Kambe's coupling scheme for a Heisenberg magnet on a graph of six sites and twelve bonds

Site i has spin sᵢ and spin vector Sᵢ (ħ = 1). Find the lowest eigenvalue E₀, and the fields h at which the magnetization jumps when −hΣᵢ Sᵢᶻ is added, for
  (a) H = 3S₁·S₄ + 3S₁·S₅ + 3S₁·S₆ − S₂·S₃ + 3S₂·S₄ + 3S₂·S₅ + 3S₂·S₆ + 3S₃·S₄ + 3S₃·S₅ + 3S₃·S₆ + 3S₄·S₅ + 3S₄·S₆, with all spins 1/2
  (b) H = 3S₁·S₄ + 3S₁·S₅ + 3S₁·S₆ − 2S₂·S₃ + 3S₂·S₄ + 3S₂·S₅ + 3S₂·S₆ + 3S₃·S₄ + 3S₃·S₅ + 3S₃·S₆ + 2S₄·S₅ + 2S₄·S₆, with spin 3/2 on sites 1, 4, 5 and 6; 1/2 on sites 2 and 3
  (c) H = S₁·S₄ + S₁·S₅ + S₁·S₆ + 4S₂·S₃ + S₂·S₄ + S₂·S₅ + S₂·S₆ + S₃·S₄ + S₃·S₅ + S₃·S₆ + 5S₄·S₅ + 5S₄·S₆, with spin 1 on sites 1 and 4; 1/2 on sites 2, 3, 5 and 6
  (d) H = 2S₁·S₄ + 2S₁·S₅ + 2S₁·S₆ + 3S₂·S₃ + 2S₂·S₄ + 2S₂·S₅ + 2S₂·S₆ + 2S₃·S₄ + 2S₃·S₅ + 2S₃·S₆ + 2S₄·S₅ + 2S₄·S₆, with all spins 1/2

(a) Let A = S₂ + S₃, B = S₁ + A, C = S₅ + S₆, D = S₄ + C, S = B + D. Then
  H = −S₂·S₃ + 3S₄·C + 3B·D = −(1/2)A² − (3/2)B² − (3/2)C² + (3/2)S² − 3/8.
These squares commute, a group of spin p has the square p(p + 1), and only the triangle rule ties their spins. For each spin of each group, keep the least sum of the terms within it, with the spins of its two parts that reach it:
  For A, spin 0 gives 0; 1 gives −1
  For B, spin 1/2 from (1/2, 1) gives −1 − 9/8 = −17/8; 3/2 from (1/2, 1) gives −1 − 45/8 = −53/8
  For C, spin 0 gives 0; 1 gives −3
  For D, spin 1/2 from (1/2, 1) gives −3; 3/2 from (1/2, 1) gives −3
  For S, spin 0 from (3/2, 3/2) gives −53/8 − 3 = −77/8; 1 from (3/2, 1/2) gives −53/8 − 3 + 3 = −53/8; 2 from (3/2, 1/2) gives −53/8 − 3 + 9 = −5/8; 3 from (3/2, 3/2) gives −53/8 − 3 + 18 = 67/8

So E₀ = −77/8 − 3/8 = −10, at total spin 0. Every square is at its own optimum. The slopes of the lower convex hull of the last line are the fields: the magnetization jumps to 1 at h = 3, to 2 at h = 6 and to 3 at h = 9.

(b) With the same groups,
  H = −2S₂·S₃ + 2S₄·C + 3B·D = −A² − (3/2)B² − C² − (1/2)D² + (3/2)S² − 9/4.
The least partial sums are
  For A, spin 0 gives 0; 1 gives −2
  For B, spin 1/2 from (3/2, 1) gives −2 − 9/8 = −25/8; 3/2 from (3/2, 1) gives −2 − 45/8 = −61/8; 5/2 from (3/2, 1) gives −2 − 105/8 = −121/8
  For C, spin 0 gives 0; 1 gives −2; 2 gives −6; 3 gives −12
  For D, spin 1/2 from (3/2, 2) gives −6 − 3/8 = −51/8; 3/2 from (3/2, 3) gives −12 − 15/8 = −111/8; 5/2 from (3/2, 3) gives −12 − 35/8 = −131/8; 7/2 from (3/2, 3) gives −12 − 63/8 = −159/8; 9/2 from (3/2, 3) gives −12 − 99/8 = −195/8
  For S, spin 0 from (5/2, 5/2) gives −121/8 − 131/8 = −63/2; 1 from (5/2, 7/2) gives −121/8 − 159/8 + 3 = −32; 2 from (5/2, 9/2) gives −121/8 − 195/8 + 9 = −61/2; 3 from (5/2, 9/2) gives −121/8 − 195/8 + 18 = −43/2; 4 from (5/2, 9/2) gives −121/8 − 195/8 + 30 = −19/2; 5 from (5/2, 9/2) gives −121/8 − 195/8 + 45 = 11/2; 6 from (5/2, 9/2) gives −121/8 − 195/8 + 63 = 47/2; 7 from (5/2, 9/2) gives −121/8 − 195/8 + 84 = 89/2

So E₀ = −32 − 9/4 = −137/4, at total spin 1. Minimizing each square separately would give −167/4, 22% too low. The magnetization jumps to 2 at h = 3/2, to 3 at h = 9, to 4 at h = 12, to 5 at h = 15, to 6 at h = 18 and to 7 at h = 21.

(c) With the same groups,
  H = 4S₂·S₃ + 5S₄·C + B·D = 2A² − (1/2)B² − (5/2)C² + 2D² + (1/2)S² − 8.
The least partial sums are
  For A, spin 0 gives 0; 1 gives 4
  For B, spin 0 from (1, 1) gives 4; 1 from (1, 0) gives −1; 2 from (1, 1) gives 4 − 3 = 1
  For C, spin 0 gives 0; 1 gives −5
  For D, spin 0 from (1, 1) gives −5; 1 from (1, 1) gives −5 + 4 = −1; 2 from (1, 1) gives −5 + 12 = 7
  For S, spin 0 from (1, 1) gives −1 − 1 = −2; 1 from (1, 0) gives −1 − 5 + 1 = −5; 2 from (2, 0) gives 1 − 5 + 3 = −1; 3 from (2, 1) gives 1 − 1 + 6 = 6; 4 from (2, 2) gives 1 + 7 + 10 = 18

So E₀ = −5 − 8 = −13, at total spin 1. Minimizing each square separately would give −16, 23% too low. The magnetization jumps to 2 at h = 4, to 3 at h = 7 and to 4 at h = 12.

(d) With the same groups,
  H = 3S₂·S₃ + 2S₄·C + 2B·D = (3/2)A² − B² − C² + S² − 3.
The least partial sums are
  For A, spin 0 gives 0; 1 gives 3
  For B, spin 1/2 from (1/2, 0) gives −3/4; 3/2 from (1/2, 1) gives 3 − 15/4 = −3/4
  For C, spin 0 gives 0; 1 gives −2
  For D, spin 1/2 from (1/2, 1) gives −2; 3/2 from (1/2, 1) gives −2
  For S, spin 0 from (1/2, 1/2) gives −3/4 − 2 = −11/4; 1 from (1/2, 1/2) gives −3/4 − 2 + 2 = −3/4; 2 from (1/2, 3/2) gives −3/4 − 2 + 6 = 13/4; 3 from (3/2, 3/2) gives −3/4 − 2 + 12 = 37/4

So E₀ = −11/4 − 3 = −23/4, at total spin 0. Minimizing each square separately would give −35/4, 52% too low. The magnetization jumps to 1 at h = 2, to 2 at h = 4 and to 3 at h = 6.